# Onsager's bound, improved by the squares of the random-phase approximation: 5 electrons in 4 orbitals of CH₃NH···CH₃···SCH₃ with C1 1.51 Å from N and 3.99 Å from S

The reacting complex CH₃NH···CH₃···SCH₃, with C1 1.51 Å from N and 3.99 Å from S, in a straight line. We keep 5 electrons in 4 localized ROHF/6-31G orbitals of the doublet, and freeze the other 46. Filled in the mean field: 1 = σ(C1–N), 2 = sp(N). Half filled: 3 = p(S). Empty: 4 = σ*(C1–N).

H = Σ h_pq E_pq + ½ Σ (pq|rs) (E_pq E_rs − δ_qr E_ps), where E_pq = a†_p↑ a_q↑ + a†_p↓ a_q↓. It is defined by these rounded integrals, in units of 5 millihartree, with h_pq = h_qp and (pq|rs) = (qp|rs) = (rs|pq). Any others are zero.
h11 = −510, h22 = −450, h33 = −168, h44 = −327, h12 = −29, h14 = 61, h23 = −1, h24 = 11
(11|11) = 141, (11|22) = 102, (11|33) = 22, (11|44) = 129, (22|22) = 145, (22|33) = 19, (22|44) = 98, (33|33) = 94, (33|44) = 23, (44|44) = 128
(12|12) = 7, (14|14) = 34, (24|24) = 6
(11|12) = 3, (11|14) = −11, (11|24) = −6, (22|12) = 7, (22|14) = −29, (22|24) = −2, (33|14) = 2, (44|12) = 2, (44|14) = −5, (44|24) = −5
(12|14) = −3, (12|24) = −5, (14|24) = −1

Proved bounds are rounded outwards, the gaps between them come from the printed numbers, and a number after “at most” is rounded up. Means, estimates and other approximate numbers below are rounded one at a time, so a list of them can miss its exact total in the last digit, and one that shows as zero may just be small. The bounds and gains that are used to compare choices come from unrounded coefficients, so a proof with rounded ones can differ from them. Choices that are combined are tuned again together, so their gains do not simply add.

The aim is to bound the lowest energy E of 5 electrons from below, by writing H as nonnegative operators plus a one-electron operator. Write E12 for E_pq with p = 1 and q = 2, n1 = E11, T12 = E12 + E21 and |A|² = A†A.

## The repulsion as a sum of squares

Measure the densities from their mean-field values: δn1 = n1 − 2, δn2 = n2 − 2, δn3 = n3 − 1 and δn4 = n4. Let X_pq be δn_p for p = q and T_pq for p < q, and W = ½ Σ (pq|rs) X_pq X_rs, summed over p ≤ q and r ≤ s. Then H − W = Σ h_pq E_pq + J − S. Here J is the mean field's Hartree potential less its Hartree energy, and S = ½ Σ (pr|rq) E_pq is the self-interaction:
J = −1109 + 508 n1 + 513 n2 + 176 n3 + 477 n4 + 20 T12 − 78 T14 − 16 T24
S = 91 n1 + 79 n2 + 47 n3 + 84 n4 + 4.5 T12 − 10.5 T14 − 5 T24

Completing the square in each X in turn (a Cholesky factorization) writes W as a sum of squares of Hermitian operators, whose weights are all positive: δn1 71, δn2 36, δn3 45, δn4 4.8, T12 3.2, T14 11, T24 0.86. Dropping W, as Onsager did, leaves
H ≥ −1109 − 93 n1 − 16 n2 − 39 n3 + 66 n4 − 13.5 T12 − 6.5 T14 − T23
A one-electron operator is least when the lowest eigenvectors of its matrix are filled with two electrons each. Its eigenvalues, rounded down, are −95.56, −39.04, −13.68 and 66.26, so E ≥ −1109 − 2·95.56 − 2·39.04 − 13.68 = −1391.88. Here and below, weights and slacks are shown rounded, but the weights' signs and the bounds on the eigenvalues were checked in exact arithmetic.

## A trial state

H is small enough to diagonalize numerically, so we use the ground state and its energy to choose a short trial state, allowing up to seven configurations and 26 determinants in all. For an upper bound, mix these configurations, where |22↑0⟩ means a†_1↑ a†_1↓ a†_2↑ a†_2↓ a†_3↑ acting on the vacuum, and so on:
φ1 = |22↑0⟩
φ2 = |02↑2⟩
φ3 = |20↑2⟩
The determinant |22↑0⟩ has the energy −2·510 − 2·450 − 168 + 141 + 145 + 4·102 + 2·22 + 2·19 − 2·7 = −1326. By the Slater–Condon rules, the lower triangle of ⟨φi|H + 1326|φj⟩ is
φ1: 0
φ2: 34, 341
φ3: 6, 7, 291
Take ψ = 50 φ1 − 5 φ2 − φ3. Then ⟨ψ|H + 1326|ψ⟩ = −8714 and ⟨ψ|ψ⟩ = 2526, so E ≤ −1326 − 8714/2526 ≤ −1329.44.

## Where the slack is

Dropping W treats every X as if it could stay at zero. But in |22↑0⟩ a transition density T_ia, from an orbital i to an emptier orbital a, has ⟨T_ia²⟩ = n_i − n_a, so the loss should be near ½ Σ (n_i − n_a)(ia|ia) = 34 + 6 = 40. The bounds are in fact about 62.44 apart, of which ⟨W⟩ in ψ is 33.34, and 29.09 is the one-electron operator's mean in ψ above its minimum. Rounding accounts for the remaining 0.01.

## Squares that nearly vanish on the ground state

The de-excitation E_ia gives zero on the mean-field state, so a square built around it wastes little. With a little T_ia added, w E_ia + c T_ia = (w + c) E_ia + c E_ai has the form of an annihilation operator of the random-phase approximation. For any C = Σ c_pq X_pq and w > 0,
|w E_ia + C|²/w = w E_ai E_ia + ½ (T_ia C + C T_ia) + C²/w + ½ [E_ai − E_ia, C].
The two middle terms come out of W. The commutator is a one-electron operator, by [E_pq, E_rs] = δ_qr E_ps − δ_ps E_rq. The first term has to be paid for by the gap between the two orbitals' levels, which are the coefficients of n_i and n_a in the bound on H above. The operator E_ai E_ia is at most 2, and vanishes if a is empty or i is full, so for any split w = u + v with u, v ≥ 0,
2u (2 − n_i) + 2v n_a − w E_ai E_ia ≥ 0.
Subtracting this from H raises level i by 2u and lowers level a by 2v. For an estimate take C = c T_ia alone. It uses up the term ½ K T_ia² of W, where K = (ia|ia), when c + c²/w = K/2, and its commutator c (n_a − n_i) then gains c for each electron that i has more than a. The levels meet when 2w + 2c reaches their gap Δ, which gives c = KΔ/(2K + 2Δ).

| excitation i → a | K | Δ | c | w | estimated gain |
| --- | --- | --- | --- | --- | --- |
| 1 → 4 | 34 | 159 | 14.0 | 65.5 | 28.0 |
| 2 → 4 | 6 | 82 | 2.8 | 38.2 | 5.6 |

Excitations that share an orbital have to share its distance from the Fermi level, so begin with the best set that share none, leaving out any that gains under a tenth as much as the largest. That is 1 → 4 alone, for an estimated gain of 28.0. Once T_ia² is used up, W can stay positive only if its other terms with T_ia go too. So each further X_pq enters C with about (ia|pq)/(1 + 2c/w), less whatever any other squares already take of that coupling. Since all the levels have to fit around one Fermi level, we take w and its split into u and v from a numerical optimization of every coefficient, and then tune them to suit this rule for C.

For 1 → 4 take u = 5.2 and v = 30:
20.8 − 10.4 n1 + 60 n4 − 35.2 E41E14 ≥ 0
|35.2 E14 + C14|²/35.2 ≥ 0, with C14 = 12.53 T14 − 6.4 δn1 − 16.9 δn2 + 1.2 δn3 − 2.9 δn4 − 1.8 T12 − 0.6 T24
½ [E41 − E14, C14] = −12.53 n1 + 12.53 n4 + 0.3 T12 − 1.75 T14 − 0.9 T24

Subtract all these nonnegative operators from H. An exact Cholesky factorization confirms that what remains of W is still a sum of squares. Its terms in the T_ia² are roughly
0.0097 T14² + 3.0 T24²
Dropping it leaves
H ≥ −1129.8 − 70.07 n1 − 16 n2 − 39 n3 − 6.53 n4 − 13.8 T12 − 4.75 T14 − T23 + 0.9 T24
Its eigenvalues, rounded down, are −73.68, −39.04, −13.21 and −5.68, so E ≥ −1129.8 − 2·73.68 − 2·39.04 − 13.21 = −1368.45.

The lower bound is at most 39.01 below the upper bound. Evaluating each nonnegative part in ψ shows where that slack lies.

| part | slack |
| --- | --- |
| the bound on E41E14 | 0.74 |
| the square for 1 → 4 | 3.43 |
| what remains of W | 6.05 |
| the one-electron part | 28.78 |
| rounding of the total and of the rows above | 0.01 |

## What to add next

- A square for another excitation takes its exchange integral out of W, but competes for the same gaps.
- The bound on E_ai E_ia is loose when both electrons have moved from i to a. Squares of pair operators can put that slack to use. A plain square leaves a loss of K − 2c = K²/(K + Δ), which is roughly twice the pair's true correlation energy, so they should win back about half of that.
- Any sum q of the δn is an integer, so q(q + 1) ≥ 0 and q(q − 1) ≥ 0. Subtracting a multiple of the first spends some of W to lower those orbitals' levels, and of the second to raise them, which can leave more room for u and v.
- A leftover term in T_ia lets the one-electron part mix i and a without paying any repulsion. Centring the squares on another density adds that density's potential, which can cancel the term.

With every coefficient optimized numerically, the inequalities used so far would give about −1368.33. The table has a selection of candidates. The last column is how much each candidate would add to that, optimized in the same way (computed, not proved).

| candidate | evidence | gain |
| --- | --- | --- |
| a square for 2 → 4 | what remains of W's T24² term is 5.7 in ψ, and level 4 is now 9.5 above level 2 | 2.33 |
| pair squares for 1 → 4 | ½ K²/(K + Δ) ≈ 2.99 | 3.11 |
| an upward shift of levels 1 and 4 | now at −70.1 and −6.5 | 0.00 |
| a downward shift of level 2 | now at −16.0 | 22.99 |
| a downward shift of level 3 | now at −39.0 | 0.00 |
| an upward shift of level 3 | now at −39.0 | 27.50 |
| new centres | T14 has the coefficient −4.8, and level 4 is now 63.5 above level 1 | 26.32 |

Go through the best candidates in order of gain, keeping each that still adds enough to those already kept, up to three now and two more in a second and last round. What counts as enough is set afresh in each round, from its best gain and the distance to the upper bound. Take an upward shift of level 3, for a bound of about −1340.83. We also tried new centres and a downward shift of level 2, each on top of that, but the gains were only 2.17 and 0.23.

After that the others would add: a square for 2 → 4, 5.15; pair squares for 1 → 4, 2.91; an upward shift of levels 1 and 4, 0.00; a downward shift of level 2, 0.23; a downward shift of level 3, 0.00; new centres, 2.17.

Take a square for 2 → 4 and pair squares for 1 → 4 as well, for a bound of about −1332.73.

## The improved proof

Start again from Onsager's form of H, with new weights and with operators D in place of the C. The weights are found as before, and the D follow the same rule as the C. With that rule and the rounding, the proof can fall short of the optimized bound.

With the pair operator P_p = a_p↓ a_p↑, the bound on E_ai E_ia still holds after subtracting 2u |P_i†|² + 2v |P_a|². Put in their place 2u |P_i† + t P_a†|² + 2v |P_a + t P_i|², which nearly vanish if −t is near the amplitude for moving the pair from i to a. Since 2 (P_a†P_i + P_i†P_a) = T_ia² − 2 E_ai E_ia + n_a − n_i, 2|P_i|² ≤ n_i and 2|P_a†|² ≤ 2 − n_a, that gives
2u (2 − n_i) + 2v n_a + ½ s (T_ia² + n_a − n_i) + u t² (2 − n_a) + v t² n_i − w E_ai E_ia ≥ 0,
where s = 2 (u + v) t and w = u + v + s. We round u t² and v t² up.

For 1 → 4 take u = 31, v = 9 and s = 12, so that t ≈ 0.15:
125.4 − 67.79 n1 + 23.3 n4 + 6 T14² − 52 E41E14 ≥ 0
|52 E14 + D14|²/52 ≥ 0, with D14 = 9.32 T14 − 8.2 δn1 − 21.4 δn2 + 1.5 δn3 − 3.7 δn4 − 2.3 T12 − 0.6 T24
½ [E41 − E14, D14] = −9.32 n1 + 9.32 n4 + 0.3 T12 − 2.25 T14 − 1.15 T24

For 2 → 4 take u = 2.2 and v = 9.1:
8.8 − 4.4 n2 + 18.2 n4 − 11.3 E42E24 ≥ 0
|11.3 E24 + D24|²/11.3 ≥ 0, with D24 = 2.45 T24 − 4.3 δn1 − 1.7 δn2 − 3.5 δn4 − 3.5 T12 − 0.13 T14
½ [E42 − E24, D24] = −2.45 n2 + 2.45 n4 + 0.065 T12 − 1.75 T14 + 0.9 T24

To shift the levels take
44 δn3(δn3 − 1) ≥ 0

Subtract all these nonnegative operators from H. An exact Cholesky factorization confirms that what remains of W is still a sum of squares. Its terms in the T_ia² are roughly
0.0081 T14² + 0.012 T24²
Dropping it leaves
H ≥ −1287.2 − 15.89 n1 − 9.15 n2 + 5 n3 + 12.73 n4 − 13.865 T12 − 2.5 T14 − T23 + 0.25 T24
Its eigenvalues, rounded down, are −26.89, 1.31, 5.17 and 13.08, so E ≥ −1287.2 − 2·26.89 + 2·1.31 + 5.17 = −1333.19.

The lower bound is at most 3.75 below the upper bound. Evaluating each nonnegative part in ψ shows where that slack lies.

| part | slack |
| --- | --- |
| the bound on E41E14 | 0.23 |
| the square for 1 → 4 | 0.43 |
| the bound on E42E24 | 0.37 |
| the square for 2 → 4 | 0.86 |
| 44 δn3(δn3 − 1) | 0.00 |
| what remains of W | 0.35 |
| the one-electron part | 1.49 |
| rounding of the total and of the rows above | 0.02 |

## Result

So −1333.19 ≤ E ≤ −1329.44 is proved for this Hamiltonian. The window is 3.75 wide (about 19 millihartree), against the 3.44 by which the upper bound lies below the mean-field determinant. Diagonalizing in floating point gives E ≈ −1329.56, which isn't part of the proof.

# The same method for 5 electrons in 4 orbitals of CH₃NH···CH₃···SCH₃ with C1 1.88 Å from N and 2.22 Å from S

The reacting complex CH₃NH···CH₃···SCH₃, with C1 1.88 Å from N and 2.22 Å from S, in a straight line. We keep 5 electrons in 4 localized ROHF/6-31G orbitals of the doublet, and freeze the other 46. Filled in the mean field: 1 = σ(C1–N), 2 = sp(N). Half filled: 3 = p(S). Empty: 4 = σ*(C1–N). The exchange integrals (pq|pq) listed below are rounded up, to keep the repulsion positive.

H = Σ h_pq E_pq + ½ Σ (pq|rs) (E_pq E_rs − δ_qr E_ps), where E_pq = a†_p↑ a_q↑ + a†_p↓ a_q↓. It is defined by these rounded integrals, in units of 5 millihartree, with h_pq = h_qp and (pq|rs) = (qp|rs) = (rs|pq). Any others are zero.
h11 = −449, h22 = −443, h33 = −205, h44 = −300, h12 = −35, h13 = 1, h14 = 67, h23 = −5, h24 = 10, h34 = 1
(11|11) = 123, (11|22) = 98, (11|33) = 32, (11|44) = 102, (22|22) = 146, (22|33) = 25, (22|44) = 78, (33|33) = 94, (33|44) = 42, (44|44) = 108
(12|12) = 8, (14|14) = 30, (23|23) = 1, (24|24) = 5, (34|34) = 1
(11|12) = 5, (11|14) = −19, (11|23) = 2, (11|24) = −5, (22|12) = 6, (22|14) = −30, (22|23) = 3, (22|24) = −2, (33|14) = 7, (33|23) = −2, (33|24) = −1, (44|12) = 3, (44|14) = 4, (44|23) = 1, (44|24) = −4
(12|14) = −2, (12|24) = −5, (14|23) = −1

The aim is to bound the lowest energy E of 5 electrons from below, by writing H as nonnegative operators plus a one-electron operator.

## The repulsion as a sum of squares

Measure the densities from their mean-field values: δn1 = n1 − 2, δn2 = n2 − 2, δn3 = n3 − 1 and δn4 = n4. Then H − W = Σ h_pq E_pq + J − S.
J = −1091 + 474 n1 + 513 n2 + 208 n3 + 402 n4 + 22 T12 − 91 T14 + 8 T23 − 15 T24
S = 80.5 n1 + 80 n2 + 48 n3 + 72 n4 + 5.5 T12 − 10 T14 + 0.5 T23 − 4 T24

Completing the square in each X in turn (a Cholesky factorization) writes W as a sum of squares of Hermitian operators, whose weights are all positive: δn1 62, δn2 34, δn3 43, δn4 10, T12 3.8, T14 4.1, T23 0.43, T24 0.83, T34 0.50. Dropping W, as Onsager did, leaves
H ≥ −1091 − 55.5 n1 − 10 n2 − 45 n3 + 30 n4 − 18.5 T12 + T13 − 14 T14 + 2.5 T23 − T24 + T34
Its eigenvalues, rounded down, are −64.21, −44.92, −3.72 and 32.34, so E ≥ −1091 − 2·64.21 − 2·44.92 − 3.72 = −1312.98.

## A trial state

H is small enough to diagonalize numerically, so we use the ground state and its energy to choose a short trial state, allowing up to seven configurations and 26 determinants in all. For an upper bound, mix these configurations, where |22↑0⟩ means a†_1↑ a†_1↓ a†_2↑ a†_2↓ a†_3↑ acting on the vacuum, and so on:
φ1 = |22↑0⟩
φ2 = |02↑2⟩
φ3 = |↑2↑↓⟩ − |↓2↑↑⟩
φ4 = |↑↓↑2⟩ − |↓↑↑2⟩
The determinant |22↑0⟩ has the energy −2·449 − 2·443 − 205 + 123 + 146 + 4·98 + 2·32 + 2·25 − 2·8 − 1 = −1231. By the Slater–Condon rules, the lower triangle of ⟨φi|H + 1231|φj⟩ is
φ1: 0
φ2: 30, 228
φ3: 0, −46, 261
φ4: 0, −46, 4, 425
Take ψ = 50 φ1 − 7 φ2 − φ3 − φ4. Then ⟨ψ|H + 1231|ψ⟩ = −10422 and ⟨ψ|ψ⟩ = 2553, so E ≤ −1231 − 10422/2553 ≤ −1235.08.

## Where the slack is

Dropping W treats every X as if it could stay at zero. But in |22↑0⟩ a transition density T_ia, from an orbital i to an emptier orbital a, has ⟨T_ia²⟩ = n_i − n_a, so the loss should be near ½ Σ (n_i − n_a)(ia|ia) = 30 + 0.5·1 + 5 + 0.5·1 = 36. The bounds are in fact about 77.90 apart, of which ⟨W⟩ in ψ is 29.62, and 48.28 is the one-electron operator's mean in ψ above its minimum.

## Squares that nearly vanish on the ground state

| excitation i → a | K | Δ | c | w | estimated gain |
| --- | --- | --- | --- | --- | --- |
| 1 → 4 | 30 | 85.5 | 11.104 | 31.6 | 22.2 |
| 2 → 3 | 1 | −35 | none | none | none |
| 2 → 4 | 5 | 40 | 2.2 | 17.8 | 4.4 |
| 3 → 4 | 1 | 75 | 0.5 | 37.0 | 0.5 |

Excitations that share an orbital have to share its distance from the Fermi level, so begin with the best set that share none, leaving out any that gains under a tenth as much as the largest. That is 1 → 4 alone, for an estimated gain of 22.2. Once T_ia² is used up, W can stay positive only if its other terms with T_ia go too. So each further X_pq enters C with about (ia|pq)/(1 + 2c/w), less whatever any other squares already take of that coupling.

For 1 → 4 take u = 0.5 and v = 10:
2 − n1 + 20 n4 − 10.5 E41E14 ≥ 0
|10.5 E14 + C14|²/10.5 ≥ 0, with C14 = 8.35 T14 − 7.3 δn1 − 11.6 δn2 + 2.7 δn3 + 1.5 δn4 − 0.8 T12 − 0.4 T23
½ [E41 − E14, C14] = −8.35 n1 + 8.35 n4 − 4.4 T14 − 0.4 T24

Subtract all these nonnegative operators from H. An exact Cholesky factorization confirms that what remains of W is still a sum of squares. Its terms in the T_ia² are roughly
0.0098 T14² + 0.48 T23² + 2.5 T24² + 0.50 T34²
Dropping it leaves
H ≥ −1093 − 46.15 n1 − 10 n2 − 45 n3 + 1.65 n4 − 18.5 T12 + T13 − 9.6 T14 + 2.5 T23 − 0.6 T24 + T34
Its eigenvalues, rounded down, are −55.77, −44.72, −3.61 and 4.59, so E ≥ −1093 − 2·55.77 − 2·44.72 − 3.61 = −1297.59.

The lower bound is at most 62.51 below the upper bound.

| part | slack |
| --- | --- |
| the bound on E41E14 | 0.43 |
| the square for 1 → 4 | 6.99 |
| what remains of W | 6.73 |
| the one-electron part | 48.36 |

## What to add next

With every coefficient optimized numerically, the inequalities used so far would give about −1297.24. The table has a selection of candidates. The last column is how much each candidate would add to that, optimized in the same way (computed, not proved).

| candidate | evidence | gain |
| --- | --- | --- |
| a square for 2 → 3 | what remains of W's T23² term is 0.5 in ψ, and level 3 is now 35.0 below level 2 | 0.09 |
| a square for 2 → 4 | what remains of W's T24² term is 4.9 in ψ, and level 4 is now 11.7 above level 2 | 1.86 |
| a square for 3 → 4 | what remains of W's T34² term is 0.5 in ψ, and level 4 is now 46.7 above level 3 | 0.81 |
| pair squares for 1 → 4 | ½ K²/(K + Δ) ≈ 3.90 | 3.80 |
| an upward shift of levels 1 and 4 | now at −46.2 and 1.7 | 0.00 |
| a downward shift of level 2 | now at −10.0 | 23.16 |
| a downward shift of level 3 | now at −45.0 | 0.00 |
| an upward shift of level 3 | now at −45.0 | 34.70 |
| new centres | T14 has the coefficient −9.6, and level 4 is now 47.8 above level 1 | 43.98 |

Take new centres, for a bound of about −1253.26. We also tried an upward shift of level 3 and a downward shift of level 2, each on top of that, but the gains were only 5.25 and 4.37.

After that the others would add: a square for 2 → 3, 0.30; a square for 2 → 4, 1.92; a square for 3 → 4, 0.72; pair squares for 1 → 4, 2.74; an upward shift of levels 1 and 4, 0.00; a downward shift of level 2, 4.37; a downward shift of level 3, 0.00; an upward shift of level 3, 5.25.

Take an upward shift of level 3 and a downward shift of level 2 as well, for a bound of about −1246.42.

## The improved proof

Start again from Onsager's form of H, with new weights and with operators D in place of the C.

For 1 → 4 take u = 15.2 and v = 13.5:
60.8 − 30.4 n1 + 27 n4 − 28.7 E41E14 ≥ 0
|28.7 E14 + D14|²/28.7 ≥ 0, with D14 = 10.87 T14 − 10.8 δn1 − 17.1 δn2 + 4 δn3 + 2.3 δn4 − 1.1 T12 − 0.6 T23
½ [E41 − E14, D14] = −10.87 n1 + 10.87 n4 − 6.55 T14 − 0.55 T24

To shift the levels take
33.2 δn3(δn3 − 1) ≥ 0
25.6 δn2(δn2 + 1) ≥ 0

To recentre, replace each X by X − x in the D and in what remains of W, and each E_ia in its square by E_ia − x_ia/2. These squares stay nonnegative, and the commutators don't change. The x are tuned numerically along with the weights, and x_ia tends to have the opposite sign to the leftover coefficient of T_ia:
−0.08 for δn1, −0.04 for δn2, 0.04 for δn3, 0.08 for δn4, 0.1 for T12, 0.08 for T14, −0.26 for T23, 0.02 for T24, −0.56 for T34
The old squares minus the new ones is linear in the X, and joins the one-electron part. It is Σ (pq|rs) x_pq (X_rs − ½ x_rs) + ½ Σ w x_ia (T_ia − ½ x_ia), less 2λ q(x)(q − ½ q(x)) for each shift λ q(q ± 1), where q(x) is q at X = x. That comes to
23.07056 − 5.96 n1 − 7.012 n2 + 1.964 n3 − 0.68 n4 + 0.14 T12 + 6.928 T14 − 0.62 T23 − 0.28 T24 − 0.56 T34

Subtract all these nonnegative operators from H. An exact Cholesky factorization confirms that what remains of W is still a sum of squares. Its terms in the T_ia² are roughly
0.013 T14² + 0.49 T23² + 2.5 T24² + 0.50 T34²
Dropping it leaves
H ≥ −1110.72944 − 20.19 n1 − 42.612 n2 − 9.836 n3 − 8.55 n4 − 18.36 T12 + T13 − 0.522 T14 + 1.88 T23 − 0.73 T24 + 0.44 T34
Its eigenvalues, rounded down, are −53.04, −9.91, −9.85 and −8.41, so E ≥ −1110.72944 − 2·53.04 − 2·9.91 − 9.85 = −1246.47944.

The lower bound is at most 11.40 below the upper bound.

| part | slack |
| --- | --- |
| the bound on E41E14 | 1.15 |
| the square for 1 → 4 | 2.57 |
| 33.2 δn3(δn3 − 1) | 0.00 |
| 25.6 δn2(δn2 + 1) | 0.00 |
| what remains of W | 7.12 |
| the one-electron part | 0.56 |

## Result

So, rounding outwards, −1246.48 ≤ E ≤ −1235.08 is proved for this Hamiltonian. The window is 11.40 wide (about 57 millihartree), against the 4.08 by which the upper bound lies below the mean-field determinant. Diagonalizing in floating point gives E ≈ −1235.22, which isn't part of the proof.